A spin-5 Bose gas with collision energies 0, 0, 1, 3, 5, 9: bounds for all particle numbers

N bosons of spin f = 5 share one spatial mode, so each has 11 states. With n_F the number of pairs of total spin F = 0, 2, 4, 6, 8, 10,
H = n₄ + 3 n₆ + 5 n₈ + 9 n₁₀.
Bound the ground-state energy E_N for every N, and the energy per pair e = lim 2E_N/N².

After allowing for any numerical error, bounds are rounded outwards (lower ones down, upper ones up), and the certificate's constant and x_F terms down. Gaps and percentages come from the printed numbers, and pair fractions are rounded to sum to 1.

The energy per pair is linear in the fractions x_F of pairs with each F, and any condensate bounds it from above. In one Zeeman state the x_F are squared Clebsch–Gordan coefficients, and the energies are about 9 for |5⟩, 7.105 for |4⟩, 6.013 for |3⟩, 5.148 for |2⟩, 4.667 for |1⟩ and 4.549 for |0⟩. The lowest has x = (1/11, 50/429, 18/143, 80/561, 490/2717, 15876/46189). Among all superpositions of two Zeeman states, the following have the two lowest interior minima. The state √p |3⟩ + √(1 − p) |−2⟩ has at most (9711/1615) p² + 5.14769 (1 − p)² + 6.48512 p(1 − p), which is at most 4.3715 at p = 0.407. The state √p |4⟩ + √(1 − p) |−2⟩ has at most (135/19) p² + 5.14769 (1 − p)² + 5.89738 p(1 − p), which is at most 4.3869 at p = 0.346. Varying all 11 amplitudes gives e ≤ 4.3273, with x ≈ (0.0009, 0.0709, 0.2505, 0.0698, 0.4009, 0.2070).

For k = 1, …, 10, the rank-k multipole's square, N + 2 Σ R_k(F) n_F with the 6j symbol R_k(F) = 11{5 5 F; 5 5 k}, isn't negative. So G_k = Σ R_k(F) x_F ≥ −1/(N − 1), which tends to 0. Minimizing over the x_F under such conditions bounds e from below. Start from e ≥ 0 at x₀ = 1, and each time impose the violated one that gains most. Only the closest runners-up are named, and bounds come from the unrounded minima.
1. G₁ = (−30 x₀ − 27 x₂ − 20 x₄ − 9 x₆ + 6 x₈ + 25 x₁₀)/30 is −1 there. Imposing G₁ ≥ 0 gives e ≥ 4.0769, at x₄ = 3/13 and x₈ = 10/13. In its place, G₃ (which was −1.0) would give 0.6048, G₅ (which was −1.0) would give no gain and G₇ (which was −1.0) would give no gain.
2. G₃ = (−2730 x₀ − 1232 x₂ + 805 x₄ + 1036 x₆ − 924 x₈ + 900 x₁₀)/2730 is −5/26 there. Imposing G₃ ≥ 0 gives e ≥ 4.2476, at x₆ = 15/34, x₈ = 10/19 and x₁₀ = 21/646. In its place, G₂ (which was −0.31) would give 4.2475.
3. G₂ = (390 x₀ + 277 x₂ + 60 x₄ − 149 x₆ − 174 x₈ + 225 x₁₀)/390 is −5/13 there. Imposing G₂ ≥ 0 gives e ≥ 4.2956, at x₂ ≈ 0.038, x₄ ≈ 0.330, x₈ ≈ 0.432 and x₁₀ ≈ 0.200.
4. G₄ = (234 x₀ + 36 x₂ − 107 x₄ + 36 x₆ + 36 x₈ + 36 x₁₀)/234 is −0.048 there. Imposing G₄ ≥ 0 gives e ≥ 4.3245, at x₂ ≈ 0.070, x₄ ≈ 0.252, x₆ ≈ 0.069, x₈ ≈ 0.404 and x₁₀ ≈ 0.205. In its place, G₇ (which was −0.044) would give 4.3141.
All 10 now hold. As Σ x_F = 1,
x₄ + 3 x₆ + 5 x₈ + 9 x₁₀ ≥ 4.32448 + 4.947 G₁ + 0.62 G₃ + 0.4424 G₂ + 0.6067 G₄ + 0.19342 x₀,
so for every N, 4.32448 N(N − 1) − 6.6161 N ≤ 2E_N ≤ 4.3273 N(N − 1). This certificate is rounded. The unrounded one, which isn't printed, proves the stronger 4.3245.

Unrounded, the best condensate has, for k ≤ 8, G₁ ≈ 0, G₂ ≈ 0.0037, G₃ ≈ 0, G₄ ≈ 0.0015, G₅ ≈ 0.23, G₆ ≈ 0.15, G₇ ≈ 0.025, G₈ ≈ 0.051. With its energy rounded up to 4.3273, the excess of 0.00282 over 4.32448 comes from the certificate's terms (multiplier times value in the unrounded state), led by 0.4424·0.00375 for G₂ (59%), 0.6067·0.00151 for G₄ (32%) and 0.19342·0.000889 for x₀ (6%). The other 3% is rounding.

Any q of the bosons have at least the q-particle ground energy, so that energy per pair also bounds e. It can be taken for the plain H, or after subtracting the best multiples of the G_k.
q | levels | e ≥, plain | e ≥, with G_k | gap | time
2 | 6 | 0.0000 | 4.3245 | 0.51% | 1 ms
3 | 18 | 1.9696 | 4.3245 | 0.51% | 0.1 s
4 | 55 | 2.6950 | 4.3245 | 0.51% | 0.2 s
6 | 338 | 3.2182 | 4.3245 | 0.51% | 0.6 s
Gaps are shares of 161/33 − 4.3273, the gain over the mean pair energy. So 4.3245 ≤ e ≤ 4.3273, with the lower bound from the unrounded certificate. With the energy capped at that upper bound, the linear program proves that the optimal condensate has x₀ ≤ 0.010 and a spin per boson, √(30 G₁), of at most 0.13.

At finite N, the bounds on E_N are:
N | ≥ (same certificate) | ≥ (linear program at this N) | ≤ (diagonalization) | ≤ (condensate)
5 | 26.7 | 29.2 | 30.1 | 43.3
6 | 45.0 | 47.3 | 48.3 | 65.0
8 | 94.6 | 96.5 | 100.4 | 121.2
9 | 125.9 | 127.9 | 132.3 | 155.8
12 | 245.7 | 247.8 | 252.5 | 285.7